One electron in F₄C₄⁵⁹⁺, with neighbouring nuclei 0.8 bohr apart

Nuclei of charges 6, 6, 6, 6, 9, 9, 9 and 9 are fixed on one and then the other inscribed tetrahedron of a cube of edge 0.8 bohr. In atomic units and in the continuum, an electron has h = −∇²/2 − Σ Zₖ/rₖ. Bound its lowest level E.

Final and intermediate bounds are rounded outwards (lower ones down, upper ones up), with distances between nuclei rounded down. Gaps come from the printed bounds.

1. The united atom. With kinetic shares 1/10, 1/10, 1/10, 1/10, 3/20, 3/20, 3/20, 3/20, h is an average of atoms of charge 60, so E ≥ −60²/2 = −1800.

2. A ball around each nucleus. For any vector field F, −∇² ≥ div F − F². Take F outward, of size Z(1 − x²) with x = r/a, in disjoint balls of radius a, and zero outside. In a ball that leaves the potential −W, with W ≤ Z²(1 − x²)²/2 + 2Zx/a + Σ Zₖ/(dₖ − ax), summed over the other nuclei at distances dₖ. That sum is convex, so it lies below its chord. The resulting quartic is convex for x ≥ 0.6, and below that x² − x⁴/2 ≥ 0.82x². Outside the balls the attraction is harmonic, so it peaks on a surface, where it's below W. Hence E ≥ −max W.
Nuclei 1, 2, 3 and 4, a = 0.4: the chord runs from 27/0.8 + 18/1.131 + 9/1.385 ≤ 56.17 to 27/0.4 + 18/0.731 + 9/0.985 ≤ 101.3, so
W ≤ 74.17 + 75.13x − 36x² + 18x⁴ ≤ max(74.17 + 0.6·75.13 − 0.36·29.52, 131.3) = 131.3.
Nuclei 5, 6, 7 and 8, a = 0.4: the chord runs from 18/0.8 + 27/1.131 + 6/1.385 ≤ 50.71 to 18/0.4 + 27/0.731 + 6/0.985 ≤ 88.03, so
W ≤ 91.21 + 82.32x − 81x² + 81x⁴/2 ≤ max(91.21 + 0.6·82.32 − 0.36·66.42, 133.03) = 133.03.
So E ≥ −133.03.

3. A trial state. Put e^(−s) at nucleus 5, with s = 9r. Its kinetic energy is (1/2)·9², and its potential is 9·v(s), with v = 1/s − (1/s + 1)e^(−2s).
Charge 9 at the centre: v = 1.
Charge 18 at distance 0.8: s = 7.2 and v ≥ 0.13888.
Charge 27 at distance 0.8√2: s ≤ 10.183 and v ≥ 0.098202.
Charge 6 at distance 0.8√3: s ≤ 12.471 and v ≥ 0.080186.
So E ≤ (1/2)·9² − 9·(9 + 18·0.13888 + 27·0.098202 + 6·0.080186) ≤ −91.19.

Result: −133.03 ≤ E ≤ −91.19. Relative to the trial state's total binding, 91.19, the gaps are 1874% (united atom) and 45.9% (balls). The nuclei repel by 648/0.8 + 702/(0.8√2) + 216/(0.8√3) ≥ 1586.37, so the total is at least 1453.34, above the −81/2 of separated nuclei.

Second case. Nuclei of charges 6, 6, 6, 6, 9, 9, 9 and 9 are fixed on one and then the other inscribed tetrahedron of a cube of edge 1.2 bohr.

1. The united atom. As in the last case.

2. A ball around each nucleus.
Nuclei 1, 2, 3 and 4, a = 0.6: the chord runs from 27/1.2 + 18/1.697 + 9/2.078 ≤ 37.44 to 27/0.6 + 18/1.097 + 9/1.478 ≤ 67.50, so
W ≤ 55.44 + 50.06x − 36x² + 18x⁴ ≤ max(55.44 + 0.6·50.06 − 0.36·29.52, 87.5) = 87.5.
Nuclei 5, 6, 7 and 8, a = 0.6: the chord runs from 18/1.2 + 27/1.697 + 6/2.078 ≤ 33.80 to 18/0.6 + 27/1.097 + 6/1.478 ≤ 58.68, so
W ≤ 74.3 + 54.88x − 81x² + 81x⁴/2 ≤ max(74.3 + 54.88²/(4·66.42), 88.68) = 88.68.
So E ≥ −88.68.

3. A trial state. Put e^(−s) at nucleus 5, with s = 9r. Its kinetic energy is (1/2)·9², and its potential is 9·v(s), with v = 1/s − (1/s + 1)e^(−2s).
Charge 9 at the centre: v = 1.
Charge 18 at distance 1.2: s = 10.8 and v ≥ 0.092592.
Charge 27 at distance 1.2√2: s ≤ 15.274 and v ≥ 0.065470.
Charge 6 at distance 1.2√3: s ≤ 18.707 and v ≥ 0.053455.
So E ≤ (1/2)·9² − 9·(9 + 18·0.092592 + 27·0.065470 + 6·0.053455) ≤ −74.29.

Result: −88.68 ≤ E ≤ −74.29. Relative to the trial state's total binding, 74.29, the gaps are 2323% (united atom) and 19.4% (balls). The nuclei repel by 648/1.2 + 702/(1.2√2) + 216/(1.2√3) ≥ 1057.58, so the total is at least 968.9, above the −81/2 of separated nuclei.

Third case. Nuclei of charges 6, 6, 6, 6, 9, 9, 9 and 9 are fixed on one and then the other inscribed tetrahedron of a cube of edge 3 bohr.

1. The united atom. As in the last case.

2. A ball around each nucleus.
Nuclei 1, 2, 3 and 4, a = 1.5: the chord runs from 27/3 + 18/4.242 + 9/5.196 ≤ 14.98 to 27/1.5 + 18/2.742 + 9/3.696 ≤ 27.00, so
W ≤ 32.98 + 20.02x − 36x² + 18x⁴ ≤ max(32.98 + 20.02²/(4·29.52), 35) ≤ 36.38.
Nuclei 5, 6, 7 and 8, a = 1.5: the chord runs from 18/3 + 27/4.242 + 6/5.196 ≤ 13.52 to 18/1.5 + 27/2.742 + 6/3.696 ≤ 23.48, so
W ≤ 54.02 + 21.96x − 81x² + 81x⁴/2 ≤ max(54.02 + 21.96²/(4·66.42), 35.48) ≤ 55.84.
So E ≥ −55.84.

3. A trial state. Put e^(−s) at nucleus 5, with s = 9r. Its kinetic energy is (1/2)·9², and its potential is 9·v(s), with v = 1/s − (1/s + 1)e^(−2s).
Charge 9 at the centre: v = 1.
Charge 18 at distance 3: s = 27 and v ≥ 0.037037.
Charge 27 at distance 3√2: s ≤ 38.184 and v ≥ 0.026188.
Charge 6 at distance 3√3: s ≤ 46.766 and v ≥ 0.021383.
So E ≤ (1/2)·9² − 9·(9 + 18·0.037037 + 27·0.026188 + 6·0.021383) ≤ −54.01.

Result: −55.84 ≤ E ≤ −54.01. Relative to the trial state's total binding, 54.01, the gaps are 3233% (united atom) and 3.4% (balls). The nuclei repel by 648/3 + 702/(3√2) + 216/(3√3) ≥ 423.03, so the total is at least 367.19, above the −81/2 of separated nuclei.